Bounds on Li₂H⁵⁺ (line, R = 2 bohr) carried over from other molecules

Two electrons move in the continuum around fixed nuclei: Li(1), H and Li(2) lie on a line in that order, with spacing R, where R = 2. In atomic units Ĥ = h₁ + h₂ + 1/r₁₂, with h = −∇²/2 − 3/r_Li(1) − 1/r_H − 3/r_Li(2). Energies omit the nuclear repulsion, 2·3/2 + 9/4 = 5.25. The point group is D∞h, of whose rotations about the z axis only multiples of 45° are used to sort the states. How well do certified results for other charges and sizes bound the energy E of its lowest singlet and triplet, with no new integral?

Bounds are rounded outwards (lower ones down, upper ones up), with L/κ and its weighted sum rounded down. Percentages come from the printed numbers.

Let another molecule have the certified lower bound L, and fit on some of these centres when enlarged κ times. Scaling gives κT − ΣZ/r + 1/r₁₂ ≥ L/κ with its charges Z, where T is the kinetic energy. Averaging over equivalent placings shares those charges out. From a library of solved molecules of comparable charge and size, a linear program picks some, with weights w that use no more repulsion than Ĥ has (Σw ≤ 1), and leave a share t = 1 − Σwκ ≥ 0 of T. If charges totalling z are still missing, they and tT are bounded like a hydrogenic atom, which costs z²/t for singlets and 5z²/(8t) for triplets. Then E is at least Σ wL/κ less that cost. Each row names a molecule, its charges and the centres that it is put on, and κ is the first two centres' distance here over that in the molecule (rounded up if irrational).

singlets of diatomics | L | κ | Z at Li(1) | Z at H | L/κ | w
Be₂⁶⁺ (4, 4) on Li(1), Li(2) | −18.805 | 4/2.5 = 1.6 | 4 | 0 | −11.754 | 1/3
BH⁴⁺ (5, 1) on Li(1), H | −22.698 | 2/3 = 2/3 | 2.5 | 1 | −34.047 | 0.5
BLi⁶⁺ (5, 3) on Li(1), H | −24.434 | 2/2.5 = 0.8 | 2.5 | 3 | −30.543 | 1/6
weighted sum |  | 1 | 3 | 1 | −26.0320 | 1

No charge is missing, so E ≥ −26.0320.

singlets of up to three centres | L | κ | Z at Li(1) | Z at H | L/κ | w
Be₂H⁷⁺ (4, 1, 4) on Li(1), H, Li(2) | −19.679 | 2/1.5 = 4/3 | 4 | 1 | −14.760 | 9/13
Be₂⁶⁺ (4, 4) on Li(1), H | −18.805 | 2/2.5 = 0.8 | 2 | 4 | −23.507 | 1/52
BLi⁶⁺ (5, 3) on Li(1), H | −24.434 | 2/2.5 = 0.8 | 2.5 | 3 | −30.543 | 1/13
weighted sum |  | 1 | 3 | 1 | −13.0200 | 41/52

No charge is missing, so E ≥ −13.0200. From above, the library's best singlet trial function for this shape, that of Be₂H⁷⁺ (4, 1, 4) on Li(1), H, Li(2), with κ = 4/3, has T ≤ 15.961, 1/r₁₂ ≤ 0.337 and Σ1/r ≥ 4.328 at Li(1)/Li(2) and 1.347 at H, so E ≤ 15.961/(4/3)² + (0.337 − 6·4.328 − 1.347)/(4/3) ≤ −11.255.

triplets of diatomics | L | κ | Z at Li(1) | Z at H | L/κ | w
Be₂⁶⁺ (4, 4) on Li(1), Li(2) | −18.805 | 4/2.5 = 1.6 | 4 | 0 | −11.754 | 3/14
BH⁴⁺ (5, 1) on Li(1), H | −15.453 | 2/3 = 2/3 | 2.5 | 1 | −23.180 | 3/7
BHe⁵⁺ (5, 2) on Li(1), H | −17.010 | 2/2.5 = 0.8 | 2.5 | 2 | −21.263 | 2/7
B₂⁸⁺ (5, 5) on Li(1), Li(2) | −29.508 | 4/2 = 2 | 5 | 0 | −14.754 | 1/14
weighted sum |  | 1 | 3 | 1 | −19.5820 | 1

No charge is missing, so E ≥ −19.5820.

triplets of up to three centres | L | κ | Z at Li(1) | Z at H | L/κ | w
BeHeH⁵⁺ (4, 1, 2) on Li(1), H, Li(2) | −12.305 | 2/2 = 1 | 3 | 1 | −12.305 | 1
weighted sum |  | 1 | 3 | 1 | −12.3050 | 1

No charge is missing, so E ≥ −12.3050. From above, the library's best triplet trial function for this shape, that of Be₂H⁷⁺ (4, 1, 4) on Li(1), H, Li(2), with κ = 4/3, has T ≤ 15.962, 1/r₁₂ ≤ 0.337 and Σ1/r ≥ 4.328 at Li(1)/Li(2) and 1.347 at H, so E ≤ 15.962/(4/3)² + (0.337 − 6·4.328 − 1.347)/(4/3) ≤ −11.254.

Solving this system directly shows the losses. In brackets is each bound's distance from the direct upper bound, relative to the ionization energy (the ion's ground energy, from a separate trial function, less this level's upper bound: −5.757 + 11.259 = 5.502 for ¹Σg⁺, −5.757 + 11.259 = 5.502 for ³Σu⁺):

spin | direct enclosure | direct, without electron repulsion | carried lower bounds | carried upper bound
singlet | [−11.25904210, −11.25903611] | −11.518 (4.7%) | −26.0320 (269%), −13.0200 (32%) | −11.255 (0.073%)
triplet | [−11.25903342, −11.25903067] | −11.516 (4.7%) | −19.5820 (151%), −12.3050 (19%) | −11.254 (0.091%)